A Delsarte–Yudin test of the axes through an extended cyclic code of length 7 and dimension 4 over GF(5) as a ground state of exp(−2r²) on ℝP²⁷

N = 625 undirected axes in ℝ²⁸ act as classical particles. Two at an angle θ have the distance r = sin θ. The energy E sums exp(−2r²) over all 195000 pairs, and E₀ is its minimum. The candidate is the axes through the sequences of length 6 over GF(5) that obey the linear recurrence with characteristic polynomial z⁴ + z³ + 4z + 4, each followed by its sum, with each symbol replaced by a vertex of a regular simplex in ℝ⁴ centred at 0 and the whole vector normalized.

Bounds are rounded outwards (lower ones down, upper ones up). Unlike other decimals, differences from a bound (also as percentages) use its printed value.

Words that differ in w places have the inner product 1 − (5/28)w. The code is linear, and listing it gives each word's partners as 12 at w = 3, 92 at w = 4, 156 at w = 5, 232 at w = 6, 132 at w = 7. For axes these inner products are squared.

With t = cos²θ, a pair has f(t) = exp(2t − 2). The zonal polynomials of ℝP²⁷ are P₁ = (28t − 1)/27, P₂ = (320t² − 60t + 1)/261, P₃ = (13056t³ − 5440t² + 480t − 5)/8091, … Decimals are calculated from unrounded values, and then rounded.
t | partners n | f | P₁ | P₂ | P₃
1/196 | 232 | 0.1367233 | −2/63 | 562/208887 | −0.00033258
9/784 | 156 | 0.1384784 | −19/756 | 1697/1253322 | −2.3104×10⁻⁵
1/16 | 132 | 0.153355 | 1/36 | −1/174 | 37/43152
4/49 | 92 | 0.1593369 | 1/21 | −471/69629 | 0.00062223
169/784 | 12 | 0.2082788 | 47/252 | 4699/417774 | −0.0029088
So E/N = ½ Σ n f = 45.36182. The candidate's structure factors S_k = 1 + Σ n P_k are S₁ = 0, S₂ = 123125/208887, S₃ = 1.0548, so it's a 1-design. Any configuration's S_k are sums of squares, and for h = Σ c_k P_k,
2E/N = 625c₀ − h(1) + Σ n (f − h) + Σ_(k≥1) c_k S_k.
A bound needs h ≤ f and c₁, c₂, … ≥ 0.

In an ideal 2-design, the 624 partners would have Σt = 597/28, Σt² = 69/56. Radau quadrature puts them at 0 and the root of 398t − 23, that is at 0, 0.0578, with weights 255.05, 368.95. Let h touch f nearby. The divided differences of f at 0, 1/10, 1/10 are
order 0: 0.1353353, 0.1652989, 0.1652989
order 1: 0.299636, 0.3305978
order 2: 0.3096173
Newton's products expand as
t = 1/28 + (27/28) P₁
t(t − 1/10) = (27/320) P₁ + (261/320) P₂
So h = 0.1460366 + 0.3150587 P₁ + 0.2525316 P₂. The slack f − h = t(t − 1/10)² f⁽³⁾(ξ)/6 is nonnegative, like every derivative of f. Hence E₀/N ≥ (625c₀ − h(1))/2 ≈ (625 × 0.1460366 − 0.7136269)/2, and
45.2796 ≤ E₀/N ≤ 45.3619.

These bounds differ by 0.0823, which is 38% of the 0.215 saved over random positions. Of the slack, 1.3% comes from t = 1/196, 1.7% from t = 9/784, 1.5% from t = 1/16, 0.3% from t = 4/49, 4.7% from t = 169/784 and 90.5% from S₂.

Lower degrees give 45.21 (degree 1, contacts at 0.034).